An electron in a plane with charges 2 and −3 at a separation of 1: finding a lower bound with a short, complete proof

An electron moves in the xz plane around two fixed point charges on the z axis: A, of charge 2, at z = −0.5, and B, of charge −3, at z = 0.5. Its distances are a from A and b from B. E is the ground-state energy. In atomic units, without the constant Coulomb energy between A and B,
  H = −∇²/2 + V, with V = 3/b − 2/a.
A large variational calculation gives E ≈ −4.97571 (computed), and the continuum starts at 0. The task is to prove a lower bound without a basis set.

Use the elliptic coordinates λ = a + b and μ = a − b, and let p = λ² − μ², so that λ ≥ 1, −1 ≤ μ ≤ 1 and V = 2λ/p + 10μ/p. The lowest state is unique and has no nodes, so it is a function of λ and μ. With Δ = ∇²,
  |∇λ|² = 4(λ² − 1)/p, |∇μ|² = 4(1 − μ²)/p, ∇λ·∇μ = 0, Δλ = 4λ/p, Δμ = −4μ/p.

The local energy of φ = exp(−S) is
  W = Hφ/φ = V + ΔS/2 − |∇S|²/2.
For any state ψ of this form, integration by parts gives ⟨ψ|H − W|ψ⟩ = ∫|∇ψ − ψ∇φ/φ|²/2 ≥ 0, so E ≥ inf W (Barta's inequality). Here S must be finite inside the region. It may have cusps, but no kink across a line, which would add a delta function to W. To be checked by hand, the proof must be short, so allow at most 25 terms in the numerator of W minus a constant, as one fraction in λ and μ. Limits are for ε → 0⁺. Proved bounds are rounded outwards.

A beam search adds simple terms to S one at a time, within that limit, with constants sized from the variational calculation. At each step it keeps up to three forms of S, judged by their gap to the computed E and the length of the numerator, and in all it tries about 110. The steps below retrace the winning form, and show in hindsight that all but the last fall short of the final bound. Each new term is compared with others that are picked afterwards, from those that do clearly worse, or from the best few of those that are too long for the search.

Start with S = αλ + βμ, for which
  W = −2α²(λ² − 1)/p − 2β²(1 − μ²)/p + 2(α + 1)λ/p + 2(5 − β)μ/p.
A search over simple configurations finds a few that bound inf W from above.
  At λ = 1, μ = ε − 1 (at A), εW tends to C₁ = α + β − 4, which must not be negative.
  At λ = 1, μ = −0.5 (between A and B, 0.25 from A), W is W₁ = −2β² + 8α/3 + 4β/3 − 4.
  At λ = 1/ε + 1, μ = −1 (far away, on the axis, on the side of A), W tends to W₂ = −2α².
So inf W ≤ 2W₁/5 + 3W₂/5 + 3C₁ = −6α²/5 − 4β²/5 + 61α/15 + 53β/15 − 68/5 = −13507/2160 − (36α − 61)²/1080 − (24β − 53)²/720. Whatever the coefficients, that is at most −6.2.

Some candidates for a term γf, with all the coefficients optimized (computed):
  f | terms in the numerator | best γ | inf W
  ln(λ) | 7 | 0.34 | −5.33
  ln(3 + λ) | 11 | 2.4 | −5.19
  1/λ | 9 | −0.30 | −5.54
The winning form has f = ln(3 + λ), for which Δf = (4λ/(3 + λ) − 4(λ² − 1)/(3 + λ)²)/p, so that S = αλ + βμ + γ ln(3 + λ) and
  W = −2β²(1 − μ²)/p + 2(α + 1)λ/p + 2(5 − β)μ/p + 2γλ/(p(3 + λ)) − 2γ(λ² − 1)/(p(3 + λ)²) − 2(α + γ/(3 + λ))²(λ² − 1)/p.
A search over simple configurations finds a few that bound inf W from above.
  At λ = 1 + ε, μ = −1 (at A), εW tends to C₁ = α + β + γ/4 − 4, which must not be negative.
  At λ = 1.2, μ = −0.75 (0.23 from A), W is W₁ = −352α²/351 − 3520αγ/7371 − 350β²/351 − 8800γ²/154791 + 320α/117 + 200β/117 + 92000γ/154791 − 680/117.
  At λ = 1/ε + 1, μ = 1 (far away, on the axis, on the side of B), W tends to W₂ = −2α².
  At λ = 1.4, μ = −1 (on the axis, 0.20 from A), W is W₃ = −2α² − 10αγ/11 − 25γ²/242 + 35α/12 + 25β/12 + 1625γ/2904 − 15/2.
So inf W ≤ 5W₁/6 + W₂/30 + 2W₃/15 + 7C₁/4 = −1231α²/1053 − 126284αγ/243243 − 875β²/1053 − 3435955γ²/56189133 + 6203α/1404 + 4847β/1404 + 905680031γ/899026128 − 4508/351, which is concave. Whatever the coefficients, that is at most −5.033.

Some candidates for a term δf, with all the coefficients optimized (computed):
  f | terms in the numerator | best δ | inf W
  ln(2 − μ) | 21 | −2.0 | −4.998
  ln(0.3 + μ²) | 27 | −0.19 | −5.066
  λμ | 14 | no gain (meaning under about 1% of what is left to gain)
  ln(1.5 + μ) | 21 | −0.067 | −5.084
  μ²/λ | 24 | 0.031 | −5.174
The winning form has f = ln(2 − μ), for which Δf = (4μ/(2 − μ) − 4(1 − μ²)/(2 − μ)²)/p, so that S = αλ + βμ + γ ln(3 + λ) + δ ln(2 − μ).
The optimum has α ≈ 1.34, β ≈ 1.40, γ ≈ 2.37 and δ ≈ −2.01. To leave room to round the coefficients, aim for E ≥ −5. No short proof of that is found, so settle for E ≥ −5.01.

Round the coefficients to fractions one at a time, optimizing the rest again. Repeat with larger denominators, and keep the shortest proof found. With S = 1.34λ + 1.405μ + 2.37 ln(3 + λ) − 2 ln(2 − μ),
  p(V + 5.01) = 2λ + 5.01λ² + 10μ − 5.01μ²
  pΔS/2 = 2.68λ + 4.74λ/(3 + λ) − 4.74(λ² − 1)/(3 + λ)² − 2.81μ − 4μ/(2 − μ) + 4(1 − μ²)/(2 − μ)²
  p|∇S|²/2 = 2(1.34 + 2.37/(3 + λ))²(λ² − 1) + 2(1 − μ²)(1.405 + 2/(2 − μ))²
The variables separate, as p(W + 5.01) = F + G with
  F = 4.68λ + 5.01λ² + 4.74λ/(3 + λ) − 4.74(λ² − 1)/(3 + λ)² − 2(1.34 + 2.37/(3 + λ))²(λ² − 1)
  G = 7.19μ − 5.01μ² − 4μ/(2 − μ) + 4(1 − μ²)/(2 − μ)² − 2(1 − μ²)(1.405 + 2/(2 − μ))²
Numerically, F is lowest near λ = 1.45, at 10.86813, and G near μ = −0.66, at −10.86753. As p > 0, it is enough to prove F ≥ 10.868 and G ≥ −10.868.
Clearing the denominators of F,
  N = 5000(3 + λ)²(F − 10.868) = −57039 + 126912λ − 78855λ² + 2448λ³ + 7094λ⁴
Put λ = 1 + w, with w ≥ 0. Then
  N = 560 + 4922w − 28947w² + 30824w³ + 7094w⁴
    Its terms come closest to cancelling near w = 0.45, so try simple squares, including some that are small there, and choose among them by linear programming:
    = 5(1 + 76w)(4 − 9w)² + 280(1 − 5w²)² + 200(1 − 2w)² + 2w + 8w² + 44w³ + 94w⁴
Clearing the denominators of G,
  M = 20000(2 − μ)²(10.868 + G) = 23996 + 86404μ + 87843μ² + 3956μ³ − 21239μ⁴
Put μ = 2v − 1, with 0 ≤ v ≤ 1. Then
  M = 240 + 15084v − 205836v² + 711296v³ − 339824v⁴
Rounding each coefficient down gives M ≥ 40R, where
  R = 6 + 375v − 5150v² + 17775v³ − 8500v⁴
    Its terms come closest to cancelling near v = 0.17, so try simple squares, including some that are small there, and choose among them by linear programming:
    = 250v(1 − 6v)²(1 − v) + 100v(1 − 6v)² + (1 − 5v)²(6 + 85v) + 50v³ + 500v⁴
In the final forms, every term is a product of squares and of factors that are nonnegative in the allowed ranges, so W ≥ −5.01 everywhere, and E ≥ −5.01.